Cutting a C₂₀H₁₂ dianion with one pentagon, three hexagons and one heptagon into fragments: lower bounds in the Hubbard model

The neutral parent is C₂₀H₁₂, with the SMILES C1=CC=C2C(=C3C=CC=C4C=C5C=CC=C2C5=C43)C=C1. Its 20 carbons, numbered in that order, have one π orbital each, and the 24 bonds are 1–2–…–18, 19–20, 1–20, 4–16, 5–19, 6–18, 10–18 and 12–17. The Hamiltonian is H = −t Σ hᵢⱼ + U Σ nᵢ↑nᵢ↓, where hᵢⱼ = Σσ (c†ᵢσ cⱼσ + h.c.) hops along a bond. Here t = 1 and U = 6, so energies are in units of t.

We bound E₀, the lowest energy of this finite lattice model with 22 π electrons, using interacting pieces of at most seven atoms.

Bounds are rounded outwards (lower ones down, upper ones up, after a tiny safety margin that can shift even round values). Gaps and percentages come from the printed numbers.

From above, the best determinant found, which breaks spin symmetry with |n↑ − n↓| up to 0.89, gives 2.335 and a matrix-product state of bond dimension 300 gives E₀ ≤ −0.829, with a hopping energy of −19.3. For a lower bound, put xᵢ = nᵢ − 1 and qᵢ = xᵢ²/2. Since Σxᵢ = 2, the on-site terms equal 6Σqᵢ + 6, and any multiple μ(Σxᵢ − 2) can be subtracted. If H is cut into pieces, E₀ is at least the sum of their lowest eigenvalues, each taken over all electron numbers N and spins S (Anderson's bound).

Start with the bonds. Each term is shared equally among those of the 24 pieces that contain it. Here μ = 3, which leaves a constant of 12. Like pieces share a row.

piece | how many | N, S | energy ≥
−h₁₂ + 3(q₁ + q₂) − (3/2)(x₁ + x₂) | 8 | 2, 0 or 3, 1/2 | −1.0001
−h₃₄ + 3q₃ + 2q₄ − (3/2)x₃ − x₄ | 8 | 2, 0 | −1.1249
−h₄₅ + 2(q₄ + q₅) − (x₄ + x₅) | 8 | 2, 0 | −1.2361

So E₀ ≥ 12 − 8×1.0001 − 8×1.1249 − 8×1.2361 = −14.8888. The pieces' ground states disagree: ⟨q₄⟩ is 0.122 in {3, 4} but 0.138 in {4, 16} (the symmetry-averaged trial state has 0.143). Moving a little of a term to the piece where it contributes the higher energy raises the sum.

The next table tunes the shares, then adds a free-electron piece that spans the whole graph (its minimum is −Σ|one-electron levels|), and then lets overlapping pieces trade terms Sᵢ·Sⱼ, xᵢxⱼ and longer hops that cancel in the sum. Each entry has its own tuned μ.

pieces | how many | atoms in each | equal | tuned | free piece | trades | gap/hopping energy | seconds
bonds | 24 | 2 | −14.89 | −14.74 | −10.25 | −10.25 | 49% | 2.8
stars (an atom and its neighbours) | 20 | 3–4 | −5.61 | −4.26 | −4.26 | −4.21 | 18% | 5.7
connected triples | 36 | 3 | −7.59 | −6.74 | −6.48 | −5.88 | 26% | 9.2
pentagons, hexagons and heptagons | 5 | 5–7 | −3.69 | −3.48 | −3.48 | −3.45 | 14% | 88
connected sets of four | 64 | 4 | −7.04 | −3.76 | −3.76 | −3.64 | 15% | 45
bonds with all their neighbours | 24 | 4–6 | −5.23 | −3.25 | −3.25 | −2.96 | 11% | 74

For the bonds with all their neighbours, the three steps remove 45%, 0% and 7% of the equal shares' gap. The bonds with all their neighbours end above the pentagons, hexagons and heptagons, although the latter have up to seven atoms.

Here is a whole certificate on the pentagons, hexagons and heptagons, with the shares from the column “tuned” rounded. Here μ = 1.7, which leaves a constant of 9.4. Copies are images under the twofold symmetry of H. A piece's slack is its mean in the symmetry-averaged trial state less its bound.

piece | copies | N, S | energy ≥ | slack
−(h₁₂ + h₁,₂₀ + h₂₃ + h₃₄ + h₅,₁₉ + h₁₉,₂₀) − 0.5h₄₅ + 6(q₁ + q₂ + q₃ + q₁₉ + q₂₀) + 2.6(q₄ + q₅) − 1.7(x₁ + x₂ + x₃ + x₁₉ + x₂₀) − 0.8(x₄ + x₅) | 1 | 7, 1/2 | −3.087 | 0.284
−0.5(h₄₅ + h₆,₁₈ + h₁₆,₁₇) − (h₄,₁₆ + h₅₆) − 0.7h₁₇,₁₈ + 3.4(q₄ + q₅) + 3.3(q₆ + q₁₆) + 2.7(q₁₇ + q₁₈) − 0.9(x₄ + x₅) − (x₆ + x₁₆ + x₁₇ + x₁₈) | 1 | 6, 0 | −2.740 | 1.170
−(h₆₇ + h₇₈ + h₈₉ + h₉,₁₀) − 0.5h₆,₁₈ − 0.6h₁₀,₁₈ + 2.7q₆ + 6(q₇ + q₈ + q₉) + 3.2q₁₀ + 1.9q₁₈ − 0.7x₆ − 1.7(x₇ + x₈ + x₉) − 1.2x₁₀ − 0.6x₁₈ | 2 | 7, 1/2 | −2.708 | 0.433
−(h₁₀,₁₁ + h₁₁,₁₂) − 0.4(h₁₀,₁₈ + h₁₂,₁₇) − 0.3h₁₇,₁₈ + 2.8(q₁₀ + q₁₂) + 6q₁₁ + 1.4(q₁₇ + q₁₈) − 0.5(x₁₀ + x₁₂) − 1.7x₁₁ − 0.1(x₁₇ + x₁₈) | 1 | 6, 0 | −1.700 | 0.393

So E₀ ≥ 9.4 − 3.087 − 2.740 − 2×2.708 − 1.700 = −3.543. The slacks of all copies add up to 2.713, which is this certificate's gap up to rounding, and 43% of that lies in the piece on {4, 5, 6, 16, 17, 18}. The best entry in the table of all the cuts gives −2.96 ≤ E₀ ≤ −0.829.